Three different atoms in a one-dimensional trap

Atoms A, B and C of masses 1, 6 and 4 move on a continuous line, each in a harmonic trap with ħ = ω = 1. Pairs repel by gδ(x − x′), with g(AB) = 0.5, g(AC) = 1 and g(BC) = 0.5. E is the second level of even parity of the internal motion, without the centre of mass's ½.

Bounds are rounded outwards (lower ones down, upper ones up). Gaps come from the printed numbers.

In mass-scaled coordinates this is a plane oscillator, where a pair of reduced mass μ makes a δ line of strength γ = g√μ: 0.5√(6/7) = 0.46291 for AB, 1√(4/5) = 0.89443 for AC and 0.5√(12/5) = 0.77460 for BC. Each ordering fills a wedge of angle φ, with cos²φ = (6/7) × (4/5)/1² = 24/35 (34.10°) for BAC, cos²φ = (6/7) × (12/5)/6² = 2/35 (76.17°) for ABC and cos²φ = (4/5) × (12/5)/4² = 3/25 (69.73°) for ACB. Free levels are 1, 3, 3, 3, 5, 5, 5, 5, …, and hard cores on all three pairs give 1 + 180°/69.73° in ACB, so 3 ≤ E ≤ 3.582.

In the free states with (2, 0), (1, 1) and (0, 2) quanta along and across AB, √π V = 0.46291 × [[1, 0, 0], [0, 0, 0], [0, 0, 1/2]] + 0.89443 × [[0.5196, 0.3470, 0.3233], [0.3470, 0.6465, −0.0188], [0.3233, −0.0188, 0.3339]] + 0.77460 × [[0.4478, 0.1360, 0.0808], [0.1360, 0.1616, −0.3001], [0.0808, −0.3001, 0.8906]] ≈ [[1.275, 0.416, 0.352], [0.416, 0.703, −0.249], [0.352, −0.249, 1.220]], with eigenvalues 0.315, 1.253 and 1.630, so first order estimates 3 + 0.315/√π = 3.178.

Weinstein weakens each line by letting it act on only n Hermite modes. With G their free resolvent, each negative eigenvalue of 1/γ + G(ε) is a level lifted above ε. Take ε = 3.04 and the mode exp(−x²/2), which leaves 2.54 for the motion across. On one line G = Γ(−1.02)/2Γ(−0.52) = −6.9893. Between lines √π G = Σⱼ C(2j, j) 4⁻ʲ cos²ʲφ/(2j + 1 − ε):
AB and AC: −1/2.04 − (12/35)/0.04 + (216/1225)/1.96 + (864/8575)/3.96 + 0.0605/5.96 + …, so the whole series gives G = −5.0360
AB and BC: −1/2.04 − (1/35)/0.04 + (3/2450)/1.96 + (1/17150)/3.96 + 2.92×10⁻⁶/5.96 + …, so G = −0.6792
AC and BC: −1/2.04 − (3/50)/0.04 + (27/5000)/1.96 + 0.000540/3.96 + 5.67×10⁻⁵/5.96 + …, so G = −1.1212.
On AB, AC and BC, 1/γ + G = [[2.1602 − 6.9893, −5.0360, −0.6792], [−5.0360, 1.1180 − 6.9893, −1.1212], [−0.6792, −1.1212, 1.2910 − 6.9893]], with eigenvalues −10.7, −5.38 and −0.276. Of four free levels under 3.04, one can stay, so E ≥ 3.04. At 3.09, [[−0.900, −2.341, −0.449], [−2.341, −1.943, −0.644], [−0.449, −0.644, −1.770]] lifts two of four, too few.

Rayleigh–Ritz with polynomials in each wedge's polar coordinates gives upper bounds. Gaps are relative to the shift from 3, about 0.137.
n | trial functions | lower | upper | gap | time
1 | hard cores | 3.04 | 3.59 | 401% | 0.12 s
2 | 19 | 3.1370 | 3.1439 | 5.0% | 0.13 s
4 | 61 | 3.137244 | 3.137269 | 0.018% | 0.16 s
8 | 127 | 3.1372588 | 3.1372625 | 0.0027% | 0.28 s
16 | 271 | 3.1372614 | 3.1372625 | 0.00080% | 0.61 s
32 | 433 | 3.13726210 | 3.13726242 | 0.00023% | 1.5 s
So 3.13726210 ≤ E ≤ 3.13726242. Eight modes give 3.075 without AB (whose trial ⟨V⟩ is 0.040), 3.024 without AC (whose trial ⟨V⟩ is 0.056) and 3.118 without BC (whose trial ⟨V⟩ is 0.010).

The same methods enclose the other low levels of this symmetry.
level | free | bounds (lower at n = 8) | all cores hard
lowest | 1 | [1.86201, 1.86258] | 1 + 180°/76.17° ≈ 3.363 in ABC
third | 3 | [3.590794, 3.590881] | 3 + 180°/76.17° ≈ 5.363 in ABC
fourth | 3 | [3.72909, 3.73009] | 3 + 180°/69.73° ≈ 5.581 in ACB
fifth | 5 | [5.117791, 5.117798] | 1 + 360°/76.17° ≈ 5.726 in ABC
sixth | 5 | [5.246821, 5.246841] | 1 + 360°/69.73° ≈ 6.163 in ACB

Scaling all couplings:
g(AB), g(AC), g(BC) | lower at n = 16 | upper
0.05, 0.1, 0.05 | 3.0172891 | 3.0172892
0.25, 0.5, 0.25 | 3.0776028 | 3.0776031
1, 2, 1 | 3.2221190 | 3.2221227
5, 10, 5 | 3.437179 | 3.437195